Temple and Lehmann bounds for the Gaussian-screened Coulomb potential in the s wave

In the continuum in three dimensions, H = −½∇² + V(r) in atomic units, with V(r) = −e^(−0.1r²)/r. Bound the lowest level E with ℓ = 0, using N-term polynomials in r times r e^(−r) or in r² times r e^(−0.35r²) as reduced radial functions. Errors are relative to the binding energy.

Bounds are rounded outwards (lower ones down, upper ones up). Errors and the gap come from the printed numbers.

Temple's bound, E ≥ ⟨H⟩ − σ²/(ρ − ⟨H⟩) with σ² = ⟨H²⟩ − ⟨H⟩², follows from (H − E)(H − ρ) ≥ 0. It needs a ρ above ⟨H⟩ and no higher than the rest of this sector's spectrum. Bargmann's limit on the number of levels, ∫ r max(−V, 0) dr/0.5 ≈ 5.605, doesn't exclude a second one, but a validated node count does, so ρ = 0. For reference, node counting gives −0.381459117 < E < −0.381459116. The tables give the N-term Ritz upper bound, that state's variance and Temple bound, and Lehmann's lower bound. Brackets give errors from the middle of the node count's interval.

For u = r e^(−r), Hu/u = 1/r − 0.5 − e^(−0.1r²)/r. ⟨1/r⟩ = 1 and ⟨e^(−0.1r²)/r⟩ ≈ 0.8782677, so ⟨H⟩ ≈ −0.3782677. The square is 1/r² − 1/r + 0.25 − 2e^(−0.1r²)/r² + e^(−0.1r²)/r + e^(−0.2r²)/r², so ⟨H²⟩ ≈ 2.00000000 − 1.00000000 + 0.25000000 − 3.82434645 + 0.87826774 + 1.84157029 ≈ 0.1454916 and σ² ≈ 0.0024051. Temple subtracts 0.0024051/0.37827 ≈ 0.006358.
With u normalized and ru added, the matrices of 1, H and H² are S ≈ [[1, 1.5], [1.5, 3]], H ≈ [[−0.378268, −0.528189], [−0.528189, −0.50079]] and G ≈ [[0.145492, 0.222707], [0.222707, 1.03775]]. From the unrounded entries, Ritz's equation is λ² + 0.06803645λ − 0.1194007 ≈ 0. Lehmann's bound, the best Temple bound in the span, is the root below ρ of det(G − ρH − λ(H − ρS)), here λ² − 2.570020λ − 1.132164 ≈ 0.
N | Ritz | its σ² | its Temple bound | Lehmann
1 | −0.37826 (0.84%) | 0.00241 | −0.3847 (0.85%) | −0.3847 (0.85%)
2 | −0.38123 (0.060%) | 0.00283 | −0.3887 (1.9%) | −0.3834 (0.51%)
3 | −0.38132 (0.036%) | 0.00130 | −0.3848 (0.88%) | −0.38195 (0.13%)
4 | −0.381444 (0.0040%) | 0.0000961 | −0.38170 (0.063%) | −0.381479 (0.0052%)
6 | −0.38145891 (0.000054%) | 6.88×10⁻⁶ | −0.381477 (0.0047%) | −0.3814612 (0.00055%)
8 | −0.381459101 (4.1×10⁻⁶%) | 2.47×10⁻⁷ | −0.38145975 (0.00017%) | −0.381459145 (7.5×10⁻⁶%)
At N = 8 (1.0 s), the Ritz state's innermost 1% of probability carries 80% of σ², and its outermost 1% carries 4%.

For u = r e^(−0.35r²), Hu/u = 1.05 − 0.245r² − e^(−0.1r²)/r. ⟨r²⟩ = 15/7 ≈ 2.142857 and ⟨e^(−0.1r²)/r⟩ = 7√70/(40√π) ≈ 0.8260610, so ⟨H⟩ ≈ −0.301061. The square is 1.1025 − 0.5145r² + 0.060025r⁴ − 2.1e^(−0.1r²)/r + 0.49r e^(−0.1r²) + e^(−0.2r²)/r², so ⟨H²⟩ ≈ 1.10250 − 1.10250 + 0.45938 − 1.73473 + 0.50596 + 1.23468 ≈ 0.4653 and σ² ≈ 0.3747. Temple subtracts 0.3747/0.3011 ≈ 1.244.
Adding r²u gives S ≈ [[1, 2.14286], [2.14286, 7.65306]], H ≈ [[−0.301061, −0.657576], [−0.657576, 0.364988]] and G ≈ [[0.465293, 0.486883], [0.486883, 2.94865]]. From the unrounded entries, Ritz's equation is λ² − 0.287184λ − 0.177148 ≈ 0. Lehmann's is λ² − 0.143044λ − 2.09285 ≈ 0.
N | Ritz | its σ² | its Temple bound | Lehmann
1 | −0.301 (21%) | 0.375 | −1.55 (306%) | −1.55 (306%)
2 | −0.3011 (21%) | 0.370 | −1.53 (301%) | −1.377 (261%)
3 | −0.3488 (8.6%) | 0.340 | −1.324 (247%) | −1.022 (168%)
4 | −0.3505 (8.1%) | 0.3506 | −1.351 (254%) | −0.993 (160%)
6 | −0.363 (4.8%) | 0.3407 | −1.302 (241%) | −0.872 (129%)
8 | −0.3689 (3.3%) | 0.330 | −1.264 (231%) | −0.809 (112%)
At N = 8 (70 ms), the Ritz state's innermost 1% of probability carries 82% of σ², and its outermost 1% carries 1%.

With ρ = 0, the tables give at best −0.381459145 ≤ E ≤ −0.381459101, a gap of 0.000012%.